Bounding an observable with 2-RDM conditions: one N=S bond and one S–H σ bond of the singlet [N]S with its N–S–H angle at 115°

The singlet HNS (SMILES [N]S), with its N–S–H angle set to 115°. Bond lengths in Å: N–S 1.45; S–H 1.49. We keep 6 electrons in 6 localized RHF/cc-pVDZ orbitals, and freeze the other 18. Filled in the mean field: 1 = σ(N–S), 2 = σ(S–H), 3 = π(N–S). Empty: 4 = π*(N–S), 5 = σ*(S–H), 6 = σ*(N–S).

H = Σ h_pq E_pq + ½ Σ (pq|rs)(E_pq E_rs − δ_qr E_ps), where E_pq = a_p†a_q + b_p†b_q, and a and b annihilate up and down electrons. Our bounds are for this finite model, defined by these rounded integrals, with h_pq = h_qp, (pq|rs) = (qp|rs) = (rs|pq) and all others zero. Repulsion integrals under 8 were replaced by their mean field. All energies are in millihartree.
h11 = −3487, h22 = −2598, h33 = −2548, h44 = −2240, h55 = −2020, h66 = −2119, h12 = −106, h15 = −23, h16 = −20, h25 = −249, h26 = 77, h34 = −22, h56 = 74
(11|11) = 792, (11|22) = 342, (11|33) = 495, (11|44) = 538, (11|55) = 377, (11|66) = 616, (22|22) = 592, (22|33) = 342, (22|44) = 289, (22|55) = 497, (22|66) = 343, (33|33) = 445, (33|44) = 430, (33|55) = 351, (33|66) = 444, (44|44) = 565, (44|55) = 326, (44|66) = 491, (55|55) = 473, (55|66) = 369, (66|66) = 547
(12|12) = 10, (13|13) = 55, (14|14) = 28, (15|15) = 14, (16|16) = 133, (23|23) = 14, (25|25) = 122, (26|26) = 16, (34|34) = 115, (35|35) = 13, (36|36) = 28, (45|45) = 10, (46|46) = 31, (56|56) = 22
(11|12) = 13, (11|15) = −18, (11|16) = 95, (11|25) = 78, (11|26) = −27, (11|34) = 77, (11|56) = −23, (22|15) = 27, (22|16) = −50, (22|25) = −33, (22|34) = −61, (22|56) = −12, (33|12) = 9, (33|25) = 69, (33|26) = −11, (44|15) = −16, (44|16) = 103, (44|25) = 53, (44|26) = −14, (44|34) = 112, (44|56) = −14, (55|15) = 15, (55|16) = −25, (55|25) = −31, (55|34) = −33, (66|15) = −14, (66|16) = 70, (66|25) = 71, (66|26) = −13, (66|34) = 47, (66|56) = −10
(12|25) = 12, (12|26) = −10, (12|56) = −11, (13|14) = 21, (13|23) = 8, (13|36) = −14, (13|46) = 34, (14|36) = 16, (14|46) = 21, (15|16) = −16, (15|26) = −8, (15|34) = −12, (16|25) = −17, (16|34) = 93, (16|56) = −11, (23|24) = −10, (23|35) = 11, (23|45) = −8, (24|35) = −8, (25|34) = −16, (26|56) = 14, (34|56) = −11

We want two-sided bounds on A = E61, the one-electron density matrix element between σ(N–S) and σ*(N–S), in the lowest singlet. Which conditions matter for it? The variational 2-RDM (two-electron reduced density matrix) lower bound, or bootstrap, is a semidefinite program. Its unknowns are the one- and two-body moments (expectation values), and it minimizes ⟨H⟩ under conditions that the true state meets. The moments that it finds, the minimizer, need not be those of any state. They can be taken real, and averaged over spin rotations and the changes of orbitals' signs that leave H unchanged. We start with the sum rules ⟨N⟩ = 6, ⟨E_pq N⟩ = 6⟨E_pq⟩ and ⟨S²⟩ = 0, and with ⟨O†O⟩ ≥ 0 for every O that removes two electrons (the P condition), adds two (Q) or moves one (G). To bound A, we minimize ⟨A⟩ or ⟨−A⟩ instead, with the ceiling ⟨H⟩ ≤ −10933.48, which is just above the energy of multireference CISD (up to two electrons moved from 222000 or 220200). We build several such CI states with the help of the exact eigenvector, and pick one with a small error. At each step we try further conditions, going on to larger ones, up to a limit, if none gains much. We shortlist them by their results, and from that list keep the cheapest that narrows the range at least half as much as the best. Tables also give the gain in the energy bound.

For orbital 1, say, α1 = a1†a1, β1 = b1†b1, α1′ = 1 − α1, n1 = E11, m1 = 2 − n1, S1 is its spin, and z1, s1 and d1 project on zero, single and double occupation. A configuration lists the number of electrons in each orbital. We compare with a trial state, here the lowest singlet eigenvector, at −10934.017. Its main configurations, with their weights rounded down, are 222000 95.0%, 220200 2.0%, 202020 0.96%, 121101 0.87%, 221100 0.55%, 022002 0.25%. Numbers are computed in floating point unless they are called proved. Proved bounds are rounded outwards. Unproved energies and gains can be off by 1 in their last digit, as we round them so that they add up. Working uses the printed numbers, an expectation value given without working uses the unrounded moments, and a 0 may be a small number rounded.

The trial state has ⟨A⟩ = −0.0283. Adding λA to H, made Hermitian, would change its energy by λ⟨A⟩ − ½χλ² to second order, with χ = 0.806 per hartree. So actual states with a small extra energy g can shift ⟨A⟩ by about √(2χg). P, Q and G bound the energy by −10937.133, which is g = 3.653 below the ceiling, and that suggests a range of ±0.0767. Diagonalizing H + λA for all λ shows that actual singlet states within that g shift it by −0.0765 and +0.0768 at most.

Step 1. The range is −0.1054 to 0.0481, a width of 0.1535. We always look at the end that is further from the trial state's value. Here that is the lower end, the minimizer of ⟨A⟩. We show a few of the moments, rounded, in units of 10⁻⁴. We mostly pick ones that differ a lot from the trial state's, or that A or a test below depends on.
moment | meaning | trial state | minimizer
m3 | holes in π(N–S) | 579 | 739
n4 | electrons in π*(N–S) | 573 | 739
z2 | σ(S–H) empty | 100 | 114
E61 | an electron from σ(N–S) to σ*(N–S) | −283 | −1054
E43m1 | an electron from π(N–S) to π*(N–S), times holes in σ(N–S) | −2 | 70
E32E54 | electrons from σ(S–H) to π(N–S) and from π*(N–S) to σ*(S–H) | 149 | 291
E61E43 | electrons from σ(N–S) to σ*(N–S) and from π(N–S) to π*(N–S) | −1737 | −1911
Against the trial state, the minimizer changes the terms of H that move no electrons by +16.06. Among the others, it saves most on moving two electrons from σ(N–S) and π(N–S) to π*(N–S) and σ*(N–S) (−3.46), then an electron from π(N–S) to π*(N–S) (−3.12), then a pair from π(N–S) to π*(N–S) (−2.40).
With K = n4 + n5 + n6 electrons excited, ⟨K(K − 1)⟩/⟨K⟩ would be 1 for double excitations alone. It is 0.99 in the trial state and 1.18 in the minimizer, whose excitations come in larger bunches.

In the first two steps we search separately for broken equations ⟨[H, E_pq]⟩ = 0, and may reserve a numbered test for one of them, even if other kinds of test promise more. To find the other numbered tests, we scan thousands of simple inequalities at the minimizer, and pick a few that it breaks, favouring short ones with a large estimated gain.

(1) An eigenstate's energy doesn't change to first order when σ(N–S) is rotated into σ*(N–S), so ⟨[H, E61]⟩ = 0. We write out the commutator's largest terms, with the moments as plain numbers, and add the others last.
⟨[H, E61]⟩ = ⟨1379 E61 + 322 E43 + 185 n4 − 30 E61E43 − 25 E61² + 90 m2 − 94 m1 + …⟩ = 1379(−0.1054) + 322(0.1296) + 185(0.0739) − 30(−0.1911) − 25(−0.1045) + 90(0.0237) − 94(0.0224) + (−12.15) ≈ −93.72, which is impossible.

(2) The spin of σ(S–H) can't pair fully with π(N–S) and π*(N–S) at once. They have spin j ≤ 1, and its product with a spin ½ is at least −(j + 1)/2. So S2·(S3 + S4) ≥ −s2.
⟨s2 + S2·S3 + S2·S4⟩ = 8 + (−6) + (−9) = −7, which is impossible. The trial state gives 5.2.

Erdahl's T2 condition is ⟨O†O + OO†⟩ ≥ 0 for any sum O of products of a creator followed by two annihilators. The three-body terms cancel.
(3) This tests the amplitude for moving two electrons from σ(S–H) and π*(N–S) to π(N–S) and σ*(S–H) with the T2 operators u = b5†a2a5, v = b5†a3a4 and w = b4†a3a5, writing (u,v) for ⟨u†v + vu†⟩.
(u,u) = ⟨α2α5β5′ + α2′α5′β5⟩ = ⟨½ n5 − d5 + ⅔ S2·S5⟩ = ½(238) − 118 + ⅔(1) ≈ 1.7
(v,v) = ⟨α3α4β5′ + α3′α4′β5⟩ = ⟨½ n4 − ¼ m3n4 + ¼ m3n5 − ¼ n4n5 + ⅓ S3·S4 + ⅓ S3·S5 + ⅓ S4·S5⟩ = ½(739) − ¼(1245) + ¼(111) − ¼(100) + ⅓(−144) + ⅓(−1) + ⅓(−5) = 11
(w,w) = ⟨α3β4′α5 + α3′β4α5′⟩ = ⟨½ n5 + ¼ m3n4 − ¼ m3n5 − ¼ n4n5 + ⅓ S3·S4 + ⅓ S3·S5 + ⅓ S4·S5⟩ = ½(238) + ¼(1245) − ¼(111) − ¼(100) + ⅓(−144) + ⅓(−1) + ⅓(−5) = 327.5
(u,v) = ⟨a2†a5†a4a3⟩ = ⟨⅙ E23E54 − ⅙ E53E24⟩ = ⅙(−8) − ⅙(8) ≈ −2.7
(u,w) = ⟨−a3†b5†b4a2⟩ = ⟨−⅓ E32E54 − ⅙ E52E34⟩ = −⅓(291) − ⅙(−134) ≈ −75
(v,w) = ⟨−a5†b5†b4a4⟩ = ⟨−½ E54²⟩ = −½(61) = −30.5
For O = 5u + 2v + w, (O,O) = 25(1.7) + 4(11) + 327.5 + 20(−2.7) + 10(−75) + 4(−30.5) = −512, which is impossible. The trial state gives 103.

T1 is like T2, but for products of three annihilators. T2′ extends T2 by letting each of its two squares add its own single annihilators, on any of the same orbitals, to O. Braces limit O to some orbitals. Three sets in braces give the orbitals for each of O's three factors. Doublet or quartet limits O to that spin. The Brillouin conditions are ⟨[H, E_pq]⟩ = 0, which holds in any eigenstate.
A condition's cost is its number of Lagrange multipliers: one for an equation or inequality, and r(r + 1)/2 for each spin block with r rows, which makes 2034 for P, Q and G.
To search for good orbitals for a type of condition, we estimate the gains of many choices for the end that we look at, solve with up to three of the most promising, and list the best for that end. Other candidates may just take the orbitals of a numbered test. In all we solve with 16 conditions, and list 8.
condition | cost | energy gain | least ⟨A⟩ | greatest ⟨A⟩ | width
(1) alone | 1 | 0.000 | −0.0581 | 0.0009 | 0.0590
(2) alone | 1 | 0.062 | −0.1047 | 0.0477 | 0.1524
(3) alone | 1 | 0.359 | −0.1009 | 0.0448 | 0.1457
Brillouin conditions | 15 | 0.000 | −0.0430 | −0.0162 | 0.0268
T1 on {2,5,6} | 37 | 0.180 | −0.1033 | 0.0461 | 0.1494
quartet T2 on {2,4,5} | 45 | 0.265 | −0.1023 | 0.0456 | 0.1479
T2′ on {3,4}†{2,5}{2,5} | 139 | 0.327 | −0.1016 | 0.0447 | 0.1463
T2 on {3,4,5}†{5}{2,3,5} | 141 | 0.470 | −0.0998 | 0.0434 | 0.1432
The Brillouin conditions close 0% of the energy gap, but 83% of the range. We keep (1) alone.

Step 2. We look at the lower end, the minimizer of ⟨A⟩.
moment | meaning | trial state | minimizer
d6 | σ*(N–S) doubly occupied | 31 | 40
n4 | electrons in π*(N–S) | 573 | 953
S3·S4 | spin correlation of π(N–S) and π*(N–S) | −100 | −266
E43 | an electron from π(N–S) to π*(N–S) | 877 | 1915
E61 | an electron from σ(N–S) to σ*(N–S) | −283 | −581

(4) An eigenstate's energy doesn't change to first order when π*(N–S) is rotated into π(N–S), so ⟨[H, E34]⟩ = 0.
⟨[H, E34]⟩ = ⟨−544 E43 − 112 E43² − 103 E61E43 − 322 E61 − 113 n4 + 215 E43m3 + 56 m3n4 + …⟩ = −544(0.1915) − 112(−0.3154) − 103(−0.186) − 322(−0.0581) − 113(0.0953) + 215(−0.0423) + 56(0.151) + (−14.82) ≈ −57.21, which is impossible.

(5) W = 8 S1·S6 + 5 S4·S6 vanishes unless σ*(N–S) has an unpaired electron. If only orbital 1 has one too, W ≥ −6, and if only 4 has, W ≥ −15/4. If both have, W is 13/4 in the quartet and −27/4 or ¼ in the doublets. So W ≥ −(27/4) s6.
⟨(27/4) s6 + 8 S1·S6 + 5 S4·S6⟩ = (27/4)(109) + 8(−70) + 5(−47) ≈ −59, which is impossible. The trial state gives 23.4.

A triangle inequality says that the probabilities of an occupation pattern on three spin orbitals and of its opposite have a nonnegative sum.
We solve with 14 conditions, and list 8.
condition | cost | energy gain | least ⟨A⟩ | greatest ⟨A⟩ | width
(5) alone | 1 | 0.087 | −0.0578 | 0.0007 | 0.0585
(4) alone | 1 | 0.000 | −0.0442 | −0.0146 | 0.0296
Brillouin conditions | 15 | 0.000 | −0.0430 | −0.0162 | 0.0268
T2 on {5,6} | 39 | 0.000 | −0.0581 | 0.0009 | 0.0590
quartet T1 on {1,2,3,5,6} | 55 | 0.113 | −0.0574 | 0.0003 | 0.0577
(5) for every choice of orbitals | 120 | 0.148 | −0.0577 | 0.0006 | 0.0583
quartet T2 on {2,3,5}†{2,4,5}{3,4,5} | 171 | 0.774 | −0.0548 | −0.0016 | 0.0532
all triangle inequalities | 440 | 0.092 | −0.0578 | 0.0006 | 0.0584
We keep (4) alone.

Step 3. We look at the lower end, the minimizer of ⟨A⟩. The unit is now 10⁻⁵.
moment | meaning | trial state | minimizer
n4 | electrons in π*(N–S) | 5733 | 10644
S3·S6 | spin correlation of π(N–S) and σ*(N–S) | 193 | 277
E61 | an electron from σ(N–S) to σ*(N–S) | −2832 | −4422
E43² | a pair from π(N–S) to π*(N–S) | −28112 | −39310
E32E54 | electrons from σ(S–H) to π(N–S) and from π*(N–S) to σ*(S–H) | 1494 | 3691
⟨K(K − 1)⟩/⟨K⟩ is 1.19, against 0.99 in the trial state.

(6) The spin of π(N–S) can couple to σ*(N–S) only while that holds one electron, and S3·S6 is −¾ in a singlet and ¼ in a triplet. So S3·S6 ≤ ¼ s6.
⟨¼ s6 − S3·S6⟩ = ¼(984) − 277 = −31, which is impossible. The trial state gives 48.

(7) This tests the amplitude for moving two electrons from σ(S–H) and π*(N–S) to π(N–S) and σ*(S–H) with the T2 operators u = b5†a2a5 and v = b4†a3a5.
(u,u) = ⟨α2α5β5′ + α2′α5′β5⟩ = ⟨½ n5 − d5 + ⅔ S2·S5⟩ = ½(2479) − 1219 + ⅔(3) = 22.5
(v,v) = ⟨α3β4′α5 + α3′β4α5′⟩ = ⟨½ n5 + ¼ m3n4 − ¼ m3n5 − ¼ n4n5 + ⅓ S3·S4 + ⅓ S3·S5 + ⅓ S4·S5⟩ = ½(2479) + ¼(19182) − ¼(1234) − ¼(1188) + ⅓(−1281) + ⅓(−21) + ⅓(−40) ≈ 4982
(u,v) = ⟨−a3†b5†b4a2⟩ = ⟨−⅓ E32E54 − ⅙ E52E34⟩ = −⅓(3691) − ⅙(−1717) ≈ −944
For O = 7u + v, (O,O) = 49(22.5) + 4982 + 14(−944) = −7131.5, which is impossible. The trial state gives 1194.

The stability condition is ⟨[O†, [H, O]]⟩ ≥ 0 for every combination O of the E_pq, which keeps N and S and so can't lower the energy.
We solve with 18 conditions, and list 10. From a long list like this one we also drop some at random, but never the best of all for that end.
condition | cost | energy gain | least ⟨A⟩ | greatest ⟨A⟩ | width
(7) alone | 1 | 0.372 | −0.0432 | −0.0151 | 0.0281
(7) with any coefficients | 3 | 0.399 | −0.0432 | −0.0151 | 0.0281
Brillouin conditions | 15 | 0.000 | −0.0430 | −0.0162 | 0.0268
(6) for every choice of orbitals | 30 | 0.070 | −0.0441 | −0.0146 | 0.0295
T2 on {5}†{3,4}{1,2,5} | 99 | 0.466 | −0.0430 | −0.0152 | 0.0278
quartet T1 | 210 | 0.274 | −0.0437 | −0.0154 | 0.0283
T1 on {1,2,5,6} | 220 | 0.639 | −0.0420 | −0.0158 | 0.0262
T2 on {2,4,5,6}†{2,3}{4,5} | 664 | 0.731 | −0.0424 | −0.0154 | 0.0270
stability condition | 666 | 0.000 | −0.0442 | −0.0146 | 0.0296
T1 on {2,5}{2,3,6}{1,2,4,5,6} | 846 | 1.419 | −0.0405 | −0.0171 | 0.0234
The Brillouin conditions close 0% of the energy gap, and 9% of the range. We keep T1 on {1,2,5,6}.

Step 4. We look at the lower end, the minimizer of ⟨A⟩. The unit is now 10⁻⁴.
moment | meaning | trial state | minimizer
d5 | σ*(S–H) doubly occupied | 101 | 119
m3 | holes in π(N–S) | 579 | 1004
E61 | an electron from σ(N–S) to σ*(N–S) | −283 | −420
E43² | a pair from π(N–S) to π*(N–S) | −2811 | −3811
E32E54 | electrons from σ(S–H) to π(N–S) and from π*(N–S) to σ*(S–H) | 149 | 313
⟨K(K − 1)⟩/⟨K⟩ is 1.18, against 0.99 in the trial state.

(8) This tests the amplitude for moving two electrons from σ(S–H) and π*(N–S) to π(N–S) and σ*(S–H) with the T2 operators u = E54a5, v = n5a4 and w = E23a5.
(u,u) = ⟨n5 − d5 − 2 S4·S5⟩ = 241 − 119 − 2(−1) = 124
(v,v) = ⟨n5 + 2 d5⟩ = 241 + 2(119) = 479
(w,w) = ⟨m3 − ½ m2m3 + ½ m2n5 − ½ m3n5 − 2 S2·S3⟩ = 1004 − ½(124) + ½(456) − ½(146) − 2(3) = 1091
(u,v) = ⟨−½ n5 − d5⟩ = −½(241) − 119 = −239.5
(u,w) = ⟨E32E54⟩ = 313
(v,w) = ⟨−½ E32E54⟩ = −½(313) = −156.5
For O = 5u + 2v − w, (O,O) = 25(124) + 4(479) + 1091 + 20(−239.5) − 10(313) − 4(−156.5) = −1187, which is impossible. The trial state gives 240.

(9) An odd number of electrons in σ*(N–S) leaves a net spin. With Y = n6 − 1 and T = 2 S5 + S6, Y + 2Tz is odd, so its square is at least 1, and averaging over rotations gives 3Y² + 4T² ≥ 3.
⟨Y²⟩ = ⟨1 − n6 + 2 d6⟩ = 9901
⟨T²⟩ = ⟨3 s5 + ¾ s6 + 4 S5·S6⟩ = 68
⟨3Y² + 4T² − 3⟩ = 3(9901) + 4(68) − 30000 = −25, which is impossible. The trial state gives 127.

We solve with 31 conditions, and list 10.
condition | cost | energy gain | least ⟨A⟩ | greatest ⟨A⟩ | width
(9) alone | 1 | 0.001 | −0.0419 | −0.0158 | 0.0261
(8) alone | 1 | 0.128 | −0.0415 | −0.0159 | 0.0256
(8) with any coefficients | 6 | 0.139 | −0.0414 | −0.0159 | 0.0255
Brillouin conditions | 15 | 0.000 | −0.0408 | −0.0172 | 0.0236
(9) for every choice of orbitals | 30 | 0.038 | −0.0419 | −0.0158 | 0.0261
T1 on {1,3,4,5,6} | 875 | 1.062 | −0.0400 | −0.0185 | 0.0215
T1 on {4,5}{2,3,4,6}{1,2,3,4,5} | 1171 | 1.084 | −0.0395 | −0.0184 | 0.0211
quartet T2 on {2,3,4,5,6} | 1275 | 0.893 | −0.0396 | −0.0176 | 0.0220
T2 on {2,3,4,5} | 2380 | 0.546 | −0.0406 | −0.0165 | 0.0241
all of T1 | 2695 | 1.800 | −0.0372 | −0.0207 | 0.0165
We keep T1 on {4,5}{2,3,4,6}{1,2,3,4,5}.

Step 5. We look at the lower end, the minimizer of ⟨A⟩. The unit is now 10⁻⁵.
moment | meaning | trial state | minimizer
m3 | holes in π(N–S) | 5786 | 9142
n4 | electrons in π*(N–S) | 5733 | 9058
m1n6 | holes in σ(N–S) times electrons in σ*(N–S) | 2058 | 2465
E61 | an electron from σ(N–S) to σ*(N–S) | −2832 | −3951
E43² | a pair from π(N–S) to π*(N–S) | −28112 | −36414

(10) This tests the amplitude for moving an electron from π(N–S) to π*(N–S) with the T1 operators u = a1b3a6, v = a1a3b6 and w = b1a4a6.
(u,u) = ⟨α1β3α6 + α1′β3′α6′⟩ = ⟨½ n6 + ¼ m1m3 − ¼ m1n6 − ¼ m3n6 − ⅓ S1·S3 + ⅓ S1·S6 − ⅓ S3·S6⟩ = 95
(v,v) = ⟨α1α3β6 + α1′α3′β6′⟩ = ⟨½ n6 + ¼ m1m3 − ¼ m1n6 − ¼ m3n6 + ⅓ S1·S3 − ⅓ S1·S6 − ⅓ S3·S6⟩ = 258
(w,w) = ⟨β1α4α6 + β1′α4′α6′⟩ = ⟨½ m1 − ¼ m1n4 − ¼ m1n6 + ¼ n4n6 − ⅓ S1·S4 − ⅓ S1·S6 + ⅓ S4·S6⟩ = 280
(u,v) = ⟨−a3†b6†b3a6⟩ = ⟨⅔ S3·S6⟩ = 170
(u,w) = ⟨−a4†b1†b3a1⟩ = ⟨⅙ E43m1 − ⅓ E41E13⟩ = 53
(v,w) = 0
For O = 5u − 3v − w, (O,O) = 25(95) + 9(258) + 280 − 30(170) − 10(53) + 6(0) = −653, which is impossible. The trial state gives 686.

We can ask that a few orbitals have a positive reduced density matrix, with only the electron numbers and spins that the other orbitals can complete. Its higher moments are new unknowns, shared with any other condition on those orbitals.
We solve with 27 conditions, and list 10.
condition | cost | energy gain | least ⟨A⟩ | greatest ⟨A⟩ | width
(10) alone | 1 | 0.039 | −0.0395 | −0.0184 | 0.0211
(10) with any coefficients | 6 | 0.049 | −0.0395 | −0.0184 | 0.0211
Brillouin conditions | 15 | 0.002 | −0.0385 | −0.0195 | 0.0190
T2 on {1,3,6}†{6}{1,3,4} | 216 | 0.020 | −0.0393 | −0.0186 | 0.0207
density matrix of {1,3,4,6} | 860 | 0.345 | −0.0383 | −0.0195 | 0.0188
T1 on {1,2,3,4,6} | 875 | 0.309 | −0.0384 | −0.0193 | 0.0191
density matrices of {1,3,4,6} and {2,3,4,6} | 1720 | 0.446 | −0.0377 | −0.0199 | 0.0178
quartet T2 on {1,2,3,4,5,6}†{1,3,4,6}{2,3,4,6} | 1830 | 0.431 | −0.0382 | −0.0199 | 0.0183
all of T1 | 2695 | 0.716 | −0.0372 | −0.0207 | 0.0165
quartet T2 | 4095 | 0.688 | −0.0373 | −0.0208 | 0.0165
We keep the density matrix of {1,3,4,6}.

Step 6. We look at the lower end, the minimizer of ⟨A⟩. The unit is now 10⁻⁴.
moment | meaning | trial state | minimizer
m3 | holes in π(N–S) | 579 | 871
n4 | electrons in π*(N–S) | 573 | 865
E43 | an electron from π(N–S) to π*(N–S) | 877 | 1053
E61 | an electron from σ(N–S) to σ*(N–S) | −283 | −383
E43² | a pair from π(N–S) to π*(N–S) | −2811 | −3537

We solve with 18 conditions, and list 10.
condition | cost | energy gain | least ⟨A⟩ | greatest ⟨A⟩ | width
Brillouin conditions | 15 | 0.007 | −0.0371 | −0.0207 | 0.0164
T2′ on {1,2,3} | 606 | 0.000 | −0.0383 | −0.0195 | 0.0188
stability condition | 666 | 0.000 | −0.0383 | −0.0195 | 0.0188
density matrix of {1,2,5,6} | 860 | 0.417 | −0.0368 | −0.0210 | 0.0158
doublet T1 on {1,6}{1,2,3,5}{2,3,4,5,6} | 1128 | 0.156 | −0.0378 | −0.0200 | 0.0178
quartet T2 on {1,2,3,6}†{1,3,4,5,6}{2,3,4,5,6} | 1830 | 0.171 | −0.0376 | −0.0201 | 0.0175
doublet T1 | 2485 | 0.382 | −0.0370 | −0.0208 | 0.0162
all of T1 | 2695 | 0.399 | −0.0370 | −0.0208 | 0.0162
quartet T2 on {1,2,4,5,6}†{1,3,4,5,6}{2,3,4,5,6} | 2850 | 0.279 | −0.0374 | −0.0205 | 0.0169
T2 on {1,2,3,4,5,6}†{1,2,3}{1,5,6} | 6429 | 0.168 | −0.0376 | −0.0201 | 0.0175
We keep the Brillouin conditions.

For comparison, we add whole conditions to P, Q and G in place of ours.
condition | cost | energy gap | width | width with the Brillouin conditions too
all of T1 | 2695 | 0.677 | 0.0884 | 0.0148
all of T2′ | 30201 | 0.066 | 0.0623 | 0.0100

For the conditions that we kept, the Lagrange multipliers write A and −A as constants plus terms with nonnegative expectation values (sum-of-squares certificates, too long to print). Rounding them and the trial state, checking in exact arithmetic and rounding the result outwards proves −0.0372 ≤ ⟨A⟩ ≤ −0.0206.